From DQ towards DQG, one inequality at a time: SNO with N–O at 1.4 Å, (5e, 5o)

The model geometry is Cs, with these bond lengths in Å: N–S 1.59; N–O 1.18. Angle: O–N–S 140°. From there N–O is set to 1.4 Å, the pieces moving rigidly. H is the Coulomb Hamiltonian of 5 electrons in the 5 natural orbitals of a ²A′ CASSCF/cc-pVDZ solution, with 13 inner orbitals (10 a′, 3 a″) kept full. This finite model is defined by its integrals in double precision, and its lower bounds say nothing about the continuum.

Orbitals (Cs labels; main atomic weights):
1 (a′): mixed; N 2p 46%, O 2p 26%
2 (a′): σ(N–O); O 2p 55%, N 2p 40%
3 (a′): in-plane π*(N–O); O 2p 72%, N 2p 19%
4 (a′): σ*(N–O); O 2p 40%, N 2p 36%
5 (a″): π*(N–S, N–O); N 2p 46%, S 3p 28%, non-valence 19%

The determinant Φ with occupations |22100⟩ and unpaired spins up lies at −526.6614 hartree. E is H's lowest doublet eigenvalue, in millihartree (mEh) from there, and −E will be called the correlation energy. Starting from the DQ lower bound, how much does each short violated inequality of type G buy?

Energy bounds are rounded outwards (lower ones down, upper ones up). The gaps and percentages that follow come from the printed numbers.

⟨H⟩ is linear in the one- and two-electron density matrices (the moments), so its minimum under conditions that every state obeys is a lower bound, here certified in interval arithmetic. The minimizing moments are called the optimum. With annihilators a, occupations n = a†a and their total N, ⟨B†B⟩ ≥ 0 for any linear combination B of monomials aa (D), a†a† (Q) or a†a (G). With S_z = S = 1/2, the sum rules are ⟨X(N↑ − 3)⟩ = ⟨X(N↓ − 2)⟩ = ⟨XS₊⟩ = 0 for X = 1 or a†a.

Full CI (40 ²A′ functions) gives a state Ψ with the leading weights |22100⟩ 0.959, |20120⟩ 0.015, |11210⟩ 0.014, |20210⟩ 0.0036, |02102⟩ 0.0034, |12002⟩ 0.0014 and occupations 1.974, 1.947, 1.016, 0.053, 0.010. Ψ proves E ≤ −59.84 and is numerically exact, so a lower bound's gap to that is its own slack. DQ gives E ≥ −199.1, a gap of 233% of the correlation energy, and DQG gives E ≥ −62.00 (3.6%, in 0.1 s). Each step below finds a few monomials that expose a violation in the last optimum, imposes the condition on all their combinations (a small block of its matrix), and minimizes again. Progress is given as a share of the way from DQ to DQG. Moments are uncertified, and those of the DQ optimum include the occupations 1.782, 1.740, 0.850, 0.274, 0.354.

Step 1. The optimum violates G on orbitals 1 [mixed], 2 [σ(N–O)], 3 [in-plane π*(N–O)] and 4 [σ*(N–O)]. Take B₁ = a†₄↑a₂↑, B₂ = a†₃↓a₁↓ and B₃ = a†₂↓a₄↓.
rounded mean of | Ψ | DQ
B₁†B₁ = n₂↑(1−n₄↑) = n₂↑ − n₂↑n₄↑ | 0.970 | 0.843
B₂†B₂ = n₁↓(1−n₃↓) = n₁↓ − n₁↓n₃↓ | 0.975 | 0.819
B₃†B₃ = (1−n₂↓)n₄↓ = n₄↓ − n₂↓n₄↓ | 0.023 | 0.116
B₁†B₂ = a†₂↑a₄↑a†₃↓a₁↓ = −a†₂↑a†₃↓a₄↑a₁↓ | −0.010 | −0.011
B₁†B₃ = a†₂↑a₄↑a†₂↓a₄↓ = a†₂↑a†₂↓a₄↓a₄↑ | −0.120 | −0.301
B₂†B₃ = a†₁↓a₃↓a†₂↓a₄↓ = a†₁↓a†₂↓a₄↓a₃↓ | 0.077 | 0.304
For B = B₁ − B₂ + 3B₃, the last column gives ⟨B†B⟩ = 0.843 + 0.819 + 9×0.116 + 2×0.011 − 6×0.301 − 6×0.304 = −0.902, against 0.990 in Ψ. Then E ≥ −187.7, up by 11.4, and 8.3% of the way.

Step 2. The optimum violates G on orbitals 2 [σ(N–O)], 4 [σ*(N–O)] and 5 [π*(N–S, N–O)]. Take B₁ = a†₅↑a₂↓ and B₂ = a†₅↑a₄↓.
rounded mean of | Ψ | after step 1
B₁†B₁ = n₂↓(1−n₅↑) = n₂↓ − n₂↓n₅↑ | 0.969 | 0.608
B₂†B₂ = n₄↓(1−n₅↑) = n₄↓ − n₄↓n₅↑ | 0.023 | 0.005
B₁†B₂ = (1 − n₅↑)a†₂↓a₄↓ | −0.004 | −0.172
In the last column the cross term's size exceeds the Cauchy–Schwarz limit √(0.608×0.005) = 0.055. For B = B₁ + 3B₂, ⟨B†B⟩ = 0.608 + 9×0.005 − 6×0.172 = −0.379, against 1.152 in Ψ. Then E ≥ −187.0, up by 0.7, and 8.8% of the way.

Step 3. The optimum violates G on orbitals 1 [mixed] and 2 [σ(N–O)]. For B = a†₂↑a₁↓, B†B = n₁↓(1−n₂↑) = n₁↓ − n₁↓n₂↑ has the mean 0.019 in Ψ, but −0.027 in that optimum. Then E ≥ −186.3, up by 0.7, and 9.3% of the way.

Step 4. The optimum violates G on orbitals 1 [mixed] and 2 [σ(N–O)]. Take B₁ = a†₂↑a₂↓ and B₂ = a†₂↑a₁↓.
rounded mean of | Ψ | after step 3
B₁†B₁ = (1−n₂↑)n₂↓ = n₂↓ − n₂↑n₂↓ | 0.008 | 0.012
B₂†B₂ = n₁↓(1−n₂↑) = n₁↓ − n₁↓n₂↑ | 0.019 | 0.000
B₁†B₂ = (1 − n₂↑)a†₂↓a₁↓ | 0.004 | 0.038
In the last column B₂ has a mean square of about zero, which by Cauchy–Schwarz leaves no room for such a cross term. For B = B₁ − B₂, ⟨B†B⟩ = 0.012 + 0.000 − 2×0.038 = −0.064, against 0.019 in Ψ. Then E ≥ −184.6, up by 1.7, and 11% of the way.

Step 5. The optimum violates G on orbitals 1 [mixed], 2 [σ(N–O)], 3 [in-plane π*(N–O)] and 4 [σ*(N–O)]. Take B₁ = a†₄↑a₂↑, B₂ = a†₁↓a₃↓ and B₃ = a†₂↓a₄↓.
rounded mean of | Ψ | after step 4
B₁†B₁ = n₂↑(1−n₄↑) = n₂↑ − n₂↑n₄↑ | 0.970 | 0.835
B₂†B₂ = (1−n₁↓)n₃↓ = n₃↓ − n₁↓n₃↓ | 0.015 | 0.182
B₃†B₃ = (1−n₂↓)n₄↓ = n₄↓ − n₂↓n₄↓ | 0.023 | 0.125
B₁†B₂ = a†₂↑a₄↑a†₁↓a₃↓ = a†₁↓a†₂↑a₄↑a₃↓ | 0.085 | 0.260
B₁†B₃ = a†₂↑a₄↑a†₂↓a₄↓ = a†₂↑a†₂↓a₄↓a₄↑ | −0.120 | −0.231
B₂†B₃ = a†₃↓a₁↓a†₂↓a₄↓ = −a†₂↓a†₃↓a₄↓a₁↓ | −0.012 | 0.052
For B = B₁ − 2B₂ + 2B₃, the last column gives ⟨B†B⟩ = 0.835 + 4×0.182 + 4×0.125 − 4×0.260 − 4×0.231 − 8×0.052 = −0.317, against 0.398 in Ψ. Then E ≥ −183.3, up by 1.3, and 12% of the way.

Step 6. The optimum violates G on orbitals 1 [mixed], 2 [σ(N–O)], 3 [in-plane π*(N–O)] and 4 [σ*(N–O)]. Take B₁ = a†₃↑a₄↓ and B₂ = a†₁↑a₂↓.
rounded mean of | Ψ | after step 5
B₁†B₁ = (1−n₃↑)n₄↓ = n₄↓ − n₃↑n₄↓ | 0.001 | 0.047
B₂†B₂ = (1−n₁↑)n₂↓ = n₂↓ − n₁↑n₂↓ | 0.004 | 0.000
B₁†B₂ = a†₄↓a₃↑a†₁↑a₂↓ = a†₁↑a†₄↓a₃↑a₂↓ | 0.000 | −0.035
In the last column B₂ has a mean square of about zero, which by Cauchy–Schwarz leaves no room for such a cross term. For B = B₁ + B₂, ⟨B†B⟩ = 0.047 + 0.000 − 2×0.035 = −0.023, against 0.005 in Ψ. Then E ≥ −182.9, up by 0.4, and 12% of the way.

Step 7. The optimum violates G on orbitals 1 [mixed], 2 [σ(N–O)], 3 [in-plane π*(N–O)] and 4 [σ*(N–O)]. Take B₁ = a†₂↑a₃↓, B₂ = a†₄↑a₃↓ and B₃ = a†₂↑a₁↓.
rounded mean of | Ψ | after step 6
B₁†B₁ = (1−n₂↑)n₃↓ = n₃↓ − n₂↑n₃↓ | 0.011 | 0.087
B₂†B₂ = n₃↓(1−n₄↑) = n₃↓ − n₃↓n₄↑ | 0.006 | 0.065
B₃†B₃ = n₁↓(1−n₂↑) = n₁↓ − n₁↓n₂↑ | 0.019 | 0.010
B₁†B₂ = −n₃↓a†₄↑a₂↑ | 0.001 | 0.082
B₁†B₃ = (1 − n₂↑)a†₃↓a₁↓ | 0.002 | 0.030
B₂†B₃ = a†₃↓a₄↑a†₂↑a₁↓ = a†₂↑a†₃↓a₄↑a₁↓ | 0.010 | −0.012
For B = B₁ − B₂ − B₃, the last column gives ⟨B†B⟩ = 0.087 + 0.065 + 0.010 − 2×0.082 − 2×0.030 − 2×0.012 = −0.086, against 0.050 in Ψ. Then E ≥ −181.0, up by 1.9, and 13% of the way.

Step 8. The optimum violates G on orbitals 1 [mixed] and 5 [π*(N–S, N–O)]. Take B₁ = a†₅↑a₅↓ and B₂ = a†₁↑a₁↓.
rounded mean of | Ψ | after step 7
B₁†B₁ = (1−n₅↑)n₅↓ = n₅↓ − n₅↑n₅↓ | 0.000 | 0.035
B₂†B₂ = (1−n₁↑)n₁↓ = n₁↓ − n₁↑n₁↓ | 0.001 | 0.006
B₁†B₂ = a†₅↓a₅↑a†₁↑a₁↓ = a†₁↑a†₅↓a₅↑a₁↓ | 0.000 | 0.034
In the last column the cross term's size exceeds the Cauchy–Schwarz limit √(0.035×0.006) = 0.014. For B = B₁ − B₂, ⟨B†B⟩ = 0.035 + 0.006 − 2×0.034 = −0.027, against 0.001 in Ψ. Then E ≥ −180.3, up by 0.7, and 14% of the way.

Step 9. The optimum violates G on orbitals 1 [mixed], 2 [σ(N–O)], 3 [in-plane π*(N–O)] and 4 [σ*(N–O)]. Take B₁ = a†₃↑a₂↓, B₂ = a†₁↑a₃↓ and B₃ = a†₃↑a₄↓.
rounded mean of | Ψ | after step 8
B₁†B₁ = n₂↓(1−n₃↑) = n₂↓ − n₂↓n₃↑ | 0.002 | 0.240
B₂†B₂ = (1−n₁↑)n₃↓ = n₃↓ − n₁↑n₃↓ | 0.000 | 0.057
B₃†B₃ = (1−n₃↑)n₄↓ = n₄↓ − n₃↑n₄↓ | 0.001 | 0.054
B₁†B₂ = a†₂↓a₃↑a†₁↑a₃↓ = −a†₁↑a†₂↓a₃↓a₃↑ | 0.000 | −0.060
B₁†B₃ = (1 − n₃↑)a†₂↓a₄↓ | 0.000 | 0.115
B₂†B₃ = a†₃↓a₁↑a†₃↑a₄↓ = −a†₃↑a†₃↓a₄↓a₁↑ | 0.000 | 0.019
For B = B₁ + B₂ − 2B₃, the last column gives ⟨B†B⟩ = 0.240 + 0.057 + 4×0.054 − 2×0.060 − 4×0.115 − 4×0.019 = −0.143, against 0.006 in Ψ. Then E ≥ −179.8, up by 0.5, and 14% of the way.

Step 10. The optimum violates G on orbitals 1 [mixed], 2 [σ(N–O)], 3 [in-plane π*(N–O)] and 4 [σ*(N–O)]. Take B₁ = a†₃↑a₄↓, B₂ = a†₁↑a₄↓ and B₃ = a†₁↑a₂↓.
rounded mean of | Ψ | after step 9
B₁†B₁ = (1−n₃↑)n₄↓ = n₄↓ − n₃↑n₄↓ | 0.001 | 0.060
B₂†B₂ = (1−n₁↑)n₄↓ = n₄↓ − n₁↑n₄↓ | 0.001 | 0.027
B₃†B₃ = (1−n₁↑)n₂↓ = n₂↓ − n₁↑n₂↓ | 0.004 | 0.013
B₁†B₂ = −n₄↓a†₁↑a₃↑ | −0.001 | −0.038
B₁†B₃ = a†₄↓a₃↑a†₁↑a₂↓ = a†₁↑a†₄↓a₃↑a₂↓ | 0.000 | −0.028
B₂†B₃ = (1 − n₁↑)a†₄↓a₂↓ | 0.000 | −0.015
For B = B₁ + B₂ + B₃, the last column gives ⟨B†B⟩ = 0.060 + 0.027 + 0.013 − 2×0.038 − 2×0.028 − 2×0.015 = −0.062, against 0.004 in Ψ. Then E ≥ −178.9, up by 0.9, and 15% of the way.

Some later steps, taken in the same way:
step | type | the block's lowest eigenvalue | E ≥ | of the way | gap over −E
15 | G | −0.0081 | −177.1 | 16% | 196%
20 | G | −0.0090 | −175.4 | 17% | 193%
30 | G | −0.0043 | −174.4 | 18% | 191%
40 | G | −0.0019 | −173.9 | 18% | 191%

At step 10, withdrawing the block of step 1, 2, 3, 4, 5, 6, 7, 8, 9 or 10 would cost 13.8, 0.3, under 0.1, 1.2, 2.2, under 0.1, 1.1, 1.1, 0.8 or 0.9 mEh. After step 40, the whole matrix still has an eigenvalue of −0.46 in G.